The one-dimensional exponential model of [He–He–He–H]³⁺

Four electrons on a continuous line repel by w(r) = exp(−r/3), in atomic units. Fixed nuclei of charges 2, 2, 2 and 1 at x = −3.25, −0.75, 0.75 and 3.25 attract each with v(x) = −2 exp(−|x + 3.25|/3) − 2 exp(−|x + 0.75|/3) − 2 exp(−|x − 0.75|/3) − exp(−|x − 3.25|/3). E is the lowest singlet, and E′ the lowest triplet. Nuclear repulsion is not included.

Bounds, including those on v and orbital energies, are rounded outwards (lower ones down, upper ones up). Gaps come from the printed numbers.

Cutting the line at ±10 with Neumann conditions can only lower E, and v ≥ −0.371 outside. With one, two, three or four electrons out there, their repulsion dropped and the rest bounded as below, the energy is at least −9.434 − 0.371 = −9.805, −7.115 − 2 × 0.371 = −7.857, −3.910 − 3 × 0.371 = −5.023 or −4 × 0.371 = −1.484. So a lower bound for |x| < 10 holds on the whole line, up to −9.805.

At the nuclei, v(−3.25) = −2 − 2 exp(−5/6) − 2 exp(−4/3) − exp(−13/6) = −3.511, v(−0.75) = −2 exp(−5/6) − 2 − 2 exp(−0.5) − exp(−4/3) = −4.346, v(0.75) = −2 exp(−4/3) − 2 exp(−0.5) − 2 − exp(−5/6) = −4.175 and v(3.25) = −2 exp(−13/6) − 2 exp(−4/3) − 2 exp(−5/6) − 1 = −2.626. Inside the cuts, orbitals 1 to 4 have energies of at least −3.910, −3.330, −2.886, −2.417. Dropping w gives E ≥ −2 × 3.910 − 2 × 3.330 = −14.480.

A preliminary trial state gives E ≤ −11.23. Bazley's inequality w ≥ P[P(w + c)⁻¹P]⁻¹P − c holds for any projection P and shift c > 0. If P keeps the orbital products with energy under the cutoff −11.23 + 6c, all others stay at or above −11.23, and a finite matrix gives the bound. Projected singly, the pairs in the orbitals (1,1,2,2), even or odd under exchange, would trade means for harmonic means:
pair | number | ⟨w⟩ | 1/⟨1/(w + 0.1)⟩ − 0.1
(1,1) even | 1 | 0.731 | 0.690
(1,2) odd | 3 | 0.599 − 0.095 ≈ 0.504 | 0.465
(1,2) even | 1 | 0.599 + 0.095 ≈ 0.694 | 0.639
(2,2) even | 1 | 0.576 | 0.479
First order is about −14.480 + 0.731 + 3 × 0.504 + 0.694 + 0.576 ≈ −10.967. The cutoff −10.63 keeps 94 singlets and gives −11.241. The best trial state's main configurations in the first eight orbitals have these uncertified weights.
orbitals | energy | in that matrix's lowest state | in the best trial state
(1,1,2,2) | −2 × 3.910 − 2 × 3.330 = −14.480 | 0.7011 | 0.6990
(1,1,2,4) | −2 × 3.910 − 3.330 − 2.417 = −13.567 | 0.1394 | 0.1404
(1,2,2,3) | −3.910 − 2 × 3.330 − 2.886 = −13.456 | 0.0762 | 0.0764
(1,1,2,3) | −2 × 3.910 − 3.330 − 2.886 = −14.036 | 0.0377 | 0.0376
(1,1,3,3) | −2 × 3.910 − 2 × 2.886 = −13.592 | 0.0237 | 0.0240
(1,2,3,4) | −3.910 − 3.330 − 2.886 − 2.417 = −12.543 | 0.0033 | 0.0033
(1,1,4,4) | −2 × 3.910 − 2 × 2.417 = −12.654 | 0.0029 | 0.0029
all others | – | 0.0157 | 0.0164

Rayleigh–Ritz with walls at ±10 gives upper bounds, and gaps are relative to w's effect, 3.24.
c | cutoff | Neumann states | lower | upper | gap | time
0.1 | −10.63 | 94 | −11.2408 | −11.2357 | 0.16% | 80 ms
0.3 | −9.43 | 248 | −11.2385 | −11.2360 | 0.077% | 0.13 s
0.7 | −7.03 | 1127 | −11.23713 | −11.23623 | 0.028% | 0.97 s
So −11.23713 ≤ E ≤ −11.23623. Removing electrons in turn (the least spin is lowest, by Lieb–Mattis) leaves [He–He–He–H]⁴⁺ in [−9.43358, −9.43314], costing 1.80265 to 1.80399, then [He–He–He–H]⁵⁺ in [−7.11482, −7.11480], costing 2.31832 to 2.31878, then [He–He–He–H]⁶⁺ in [−3.90983, −3.90982], costing 3.20497 to 3.20500.

The same method encloses the other state.
state | bound without w (inside the cuts) | main orbitals and weight | lower | upper | minus E
lowest triplet | −14.036 | (1,1,2,3), 75% | −11.03368 | −11.03291 | [0.20255, 0.20422]

Moving the four nuclei gives:
spacings | nuclear repulsion | that plus E | E′ − E
1.5, 0.5, 1.5 | 4w(0.5) + 6w(1.5) + 6w(2) + 2w(3.5) = 10.7284 | [−2.9586, −2.9571] | [0.4336, 0.4371]
2, 1, 2 | 4w(1) + 6w(2) + 6w(3) + 2w(5) = 8.5317 | [−3.8915, −3.8897] | [0.3010, 0.3044]
2.5, 1.5, 2.5 | 4w(1.5) + 6w(2.5) + 6w(4) + 2w(6.5) = 6.844412 | [−4.39272, −4.39181] | [0.20255, 0.20422]
3, 2, 3 | 4w(2) + 6w(3) + 6w(5) + 2w(8) = 5.5332 | [−4.6647, −4.6626] | [0.1252, 0.1293]
4, 3, 4 | 4w(3) + 6w(4) + 6w(7) + 2w(11) = 3.6861 | [−4.8975, −4.8951] | [0.0320, 0.0368]
The total falls at each step outwards.